Lowest level of a quantum-well structure with 100 meV barriers

In this cross-section the outer rectangles reach to infinity. The inner columns are 4, 8 and 3 nm wide, and the inner rows, from the top, 5, 8 and 8 nm high.

  1    2    3    4    5
  6   [7]  [8]  [9] [10]
[11] [12] [13]  14   15
 16   17  [18] [19]  20
 21   22   23   24   25

Brackets mark the well material, with V = 0 and effective mass m = 0.06. Elsewhere V = 100 meV and m = 0.067. Bound the lowest level E of −∇·c∇ + V in the plane, where c = (38.1/m) meV·nm², and its binding energy below the continuum of the quantum wells. Then bound the probabilities of some well-occupied rectangles.

Bounds, including those on the binding energy and probabilities, are rounded outwards (lower ones down, upper ones up). Gaps, binding energies and the probabilities' ranges come from the printed bounds.

In meV and nm, c = 635.0 in the well and 568.7 outside. Motion along any one column or row costs at least that line's one-dimensional lowest level ε.

line | well widths | ε ≥
column 1, 6, 11, 16, 21 | 8 nm | 33.8
column 2, 7, 12, 17, 22 | 13 nm | 18.3
column 3, 8, 13, 18, 23 | 21 nm | 8.9
column 4, 9, 14, 19, 24 | 5 nm and 8 nm | 33.7
column 5, 10, 15, 20, 25 | 5 nm | 53.3
row 1, 2, 3, 4, 5 | no well | 100
row 6, 7, 8, 9, 10 | unbounded | 0
row 11, 12, 13, 14, 15 | unbounded | 0
row 16, 17, 18, 19, 20 | 11 nm | 23
row 21, 22, 23, 24, 25 | no well | 100

The outermost lines put the continuum's edge between 33.8493 and 33.8494. With ε as the potential along the other axis, and the smaller c throughout, the adiabatic bound is E ≥ 22.7 by columns and 13.1 by rows. Hard walls around a 12×13 nm rectangle give E ≤ 635.0×313π²/24336 ≤ 80.7, too high to show binding.

Hersch's method gives each shared border its own number p, and adds p∫ψ² over that border to the energy on one side and −p∫ψ² on the other, which changes nothing in total. Each rectangle then separates into intervals with these Robin coefficients at their ends (c∂ψ/∂n + pψ = 0), and E is at least the lowest rectangle's level. The table gives each interval's two coefficients and its ground state, with rounded constants and coordinates measured within the rectangle, and adds up the exact levels, each rounded down.

rectangle | x ends: ground state | y ends: ground state | level ≥
1 | (open, −126): exp(0.222x) | (−160, open): exp(−0.281y) | 100 − 28.0 − 45.1 = 26.9
2 | (126, −20): cos(0.176x − 0.90) | (−228, open): exp(−0.401y) | 100 + 17.5 − 91.5 = 26.0
3 | (20, 60): cos(0.123x − 0.28) | (−216, open): exp(−0.380y) | 100 + 8.6 − 82.1 = 26.5
4 | (−60, 88): sin(0.00900(3−x) + 0.058) | (−204, open): exp(−0.359y) | 100 + 0.04 − 73.2 = 26.84
5 | (−88, open): exp(−0.155x) | (−184, open): exp(−0.324y) | 100 − 13.7 − 59.6 = 26.7
6 | (open, −122): exp(0.215x) | (−164, 160): cosh(0.289(5−y) + 2.2) | 100 − 26.2 − 47.5 = 26.3
7 | (122, −14): cos(0.176x − 0.83) | (−64, 228): sin(0.104(5−y) + 0.28) | 19.6 + 6.8 = 26.4
8 | (14, 100): cos(0.131x − 0.17) | (−38, 216): sin(0.155(5−y) + 0.43) | 10.8 + 15.2 = 26.0
9 | (−100, 116): sinh(0.141(3−x) + 1.0) | (52, 204): cos(0.247y − 0.32) | −12.7 + 38.7 = 26.0
10 | (−116, open): exp(−0.183x) | (110, 184): cos(0.275y − 0.56) | −21.2 + 47.9 = 26.7
11 | (open, −62): exp(0.0976x) | (198, 164): cos(0.225y − 0.95) | −6.1 + 32.1 = 26.0
12 | (62, −26): cos(0.0972x − 0.79) | (146, 64): cos(0.178y − 0.91) | 6.0 + 20.1 = 26.1
13 | (26, 180): sin(0.162(8−x) + 0.52) | (46, 38): cos(0.123y − 0.53) | 16.7 + 9.6 = 26.3
14 | (−180, 160): cosh(0.323(3−x) + 1.3) | (−48, −52): cosh(0.158y − 0.60) | 100 − 59.3 − 14.2 = 26.5
15 | (−160, open): exp(−0.281x) | (−60, −110): cosh(0.225y − 0.51) | 100 − 45.1 − 28.8 = 26.1
16 | (open, −52): exp(0.0914x) | (168, −198): cosh(0.348y + 1.2) | 100 − 4.8 − 69.1 = 26.1
17 | (52, −126): cosh(0.251x + 0.38) | (144, −146): cosh(0.257y + 2.5) | 100 − 35.9 − 37.6 = 26.5
18 | (126, 102): cos(0.189x − 0.81) | (228, −46): sin(0.0742y + 0.20) | 22.7 + 3.4 = 26.1
19 | (−102, 230): sin(0.0866(3−x) + 0.23) | (224, 48): sin(0.185y + 0.48) | 4.7 + 21.6 = 26.3
20 | (−230, open): exp(−0.404x) | (148, 60): cos(0.184y − 0.95) | 100 − 93.1 + 19.3 = 26.2
21 | (open, −116): exp(0.204x) | (open, −168): exp(0.295y) | 100 − 23.7 − 49.7 = 26.6
22 | (116, −140): cosh(0.253x + 1.1) | (open, −144): exp(0.253y) | 100 − 36.5 − 36.5 = 27.0
23 | (140, 50): cos(0.176x − 0.95) | (open, −228): exp(0.401y) | 100 + 17.6 − 91.5 = 26.1
24 | (−50, 140): sin(0.164(3−x) + 0.59) | (open, −224): exp(0.394y) | 100 + 15.2 − 88.3 = 26.9
25 | (−140, open): exp(−0.246x) | (open, −148): exp(0.260y) | 100 − 34.5 − 38.6 = 26.9

Hence E ≥ 26.0, set by rectangles 2, 8, 9 and 11. Subdividing tightens this. Each row below uses the optimal p on its grid for the lower bound, and Rayleigh–Ritz with piecewise biquadratic functions for the upper one. Those end in exponential tails.

parts per inner side | per open side | numbers p | lower | upper | gap/binding | time
1 | 1 | 40 | 26.26 | 27.24 | 14% | 10 ms
2 | 2 | 180 | 26.58 | 26.86 | 4.0% | 30 ms
4 | 4 | 760 | 26.718 | 26.774 | 0.79% | 90 ms
8 | 8 | 3120 | 26.755 | 26.769 | 0.20% | 0.5 s
16 | 17 | 13284 | 26.7651 | 26.7685 | 0.048% | 1.8 s

It binds by 7.0808 to 7.0843 meV (the table divides by the first), where the adiabatic bound allows 11.2 and the certificate 7.9.

Add a potential ±v where the ground state has probability P. As a trial state it gives E(±v) ≤ E ± vP, so with E ≤ 26.7685, Hersch's lower bounds on E(+v) and E(−v) confine P.

place | v | E(+v) ≥ | E(−v) ≥ | proved range of P | best trial state
13 | 1 | 27.0666 | 26.4381 | 29.8% to 33.1% | 31.4%
12 | 2 | 27.0584 | 26.4436 | 14.4% to 16.3% | 15.4%
11 | 1 | 26.8908 | 26.6100 | 12.2% to 15.9% | 14.0%
18 | 2 | 26.9741 | 26.5192 | 10.2% to 12.5% | 11.3%
the barrier | 5 | 27.2158 | 26.2710 | 8.9% to 10.0% | 9.5%